Smearing bounds for an electron gas in two bands

Point charges Z fill space on a rigid background of charge density −3/(4πr_s³), with Coulomb forces, in Hartree units. We bound the ground-state energy per particle, ε, at r_s = 0.15, 2, 10 and 80.

Species | Fixed share | Z | Principal masses | Statistics
A | 0.1 | 1 | 1 | Fermi, six flavours
B | 0.9 | 1 | 4, 4, 80 | Fermi, four flavours

Bounds are rounded outwards (lower ones down, upper ones up) unless marked ≈, and each species' trial energy is rounded up. Gaps come from the printed numbers.

Following Lieb and Narnhofer, smear each charge over a radius R, with a share Q(y) of it within yR. By Newton's theorem that lowers the repulsion, and with the self-energies Z²α/R added the electrostatic energy is positive. Here α = (1 + ∫₀¹Q²/y² dy)/2. The background costs ZβR²/(2r_s³) more, with β = ∫₀¹y² dQ. The best R = r_s∛(Zα/β) bounds the potential energy by −cZ^(5/3)/r_s, where c = (3/2)∛(α²β).

(a) The density ∝ y(1 + 2y³)(1 − y²) has Q = (63/37)y⁴ − (42/37)y⁶ + (72/37)y⁷ − (56/37)y⁹, so Q²/y² = (3969/1369)y⁶ − (5292/1369)y⁸ + (9072/1369)y⁹ + (1764/1369)y¹⁰ − (13104/1369)y¹¹ + (5184/1369)y¹² + (4704/1369)y¹³ − (8064/1369)y¹⁴ + (3136/1369)y¹⁶. Then 2α = 1 + 567/1369 − 588/1369 + 4536/6845 + 1764/15059 − 1092/1369 + 5184/17797 + 336/1369 − 2688/6845 + 3136/23273 = 20726748/16640195, and β = 42/37 − 63/74 + 56/37 − 504/407 = 455/814. So ∛(α/β) = 1.037 and c ≤ 0.9012.

(b) The density ∝ y³(1 + 3y³)(1 − y⁴) has Q = (65/66)y⁶ + (65/33)y⁹ − (13/22)y¹⁰ − (15/11)y¹³, so Q²/y² = (4225/4356)y¹⁰ + (4225/1089)y¹³ − (845/726)y¹⁴ + (4225/1089)y¹⁶ − (1820/363)y¹⁷ + (169/484)y¹⁸ − (650/121)y²⁰ + (195/121)y²¹ + (225/121)y²⁴. Then 2α = 1 + 4225/47916 + 4225/15246 − 169/2178 + 4225/18513 − 910/3267 + 169/9196 − 650/2541 + 195/2662 + 9/121 = 93245282/81253557, and β = 65/88 + 195/121 − 65/132 − 13/11 = 1963/2904. So ∛(α/β) = 0.9468 and c ≤ 0.9091.

(c) The density ∝ y(1 + 3y³) has Q = (7/19)y⁴ + (12/19)y⁷, so Q²/y² = (49/361)y⁶ + (168/361)y⁹ + (144/361)y¹². Then 2α = 1 + 7/361 + 84/1805 + 144/4693 = 25732/23465, and β = 14/57 + 28/57 = 14/19. So ∛(α/β) = 0.9062 and c ≤ 0.9077.

The uniform ball has α = β = 3/5 and c = 9/10, the best of these. Ideal Fermi seas, with the masses' geometric mean, bound the kinetic energy by (0.1 × 0.11444 + 0.9 × 0.059761)/r_s² ≈ 0.065229/r_s². From above, fermions take the best of a Fermi sea, a polarized one and a polarized determinant of Gaussians on a bcc lattice. The species are either mixed but independent, or apart in neutral domains, and the table has each one's energy per particle.

r_s | 0.15 | 2 | 10 | 80
ε ≥, (a) | −3.109 | −0.4343 | −0.08947 | −0.01126
ε ≥, (b) | −3.162 | −0.4383 | −0.09026 | −0.01136
ε ≥, (c) | −3.153 | −0.4376 | −0.09012 | −0.01134
ε ≥, uniform balls | −3.101 | −0.4337 | −0.08935 | −0.01124
A mixed | 4.104 (sea) | −0.0451 (sea) | −0.02663 (crystal) | −0.00453 (crystal)
B mixed | 0.696 (sea) | −0.2259 (crystal) | −0.06789 (crystal) | −0.00999 (crystal)
ε ≤, mixed | 1.037 | −0.2078 | −0.06376 | −0.00944
A apart | 21.492 (sea) | −0.0260 (sea) | −0.04255 (crystal) | −0.00909 (crystal)
B apart | 0.819 (sea) | −0.2303 (crystal) | −0.06996 (crystal) | −0.01033 (crystal)
ε ≤, apart | 2.887 | −0.2098 | −0.06721 | −0.01020
best gap/(0.9/r_s) | 69% | 50% | 25% | 9.2%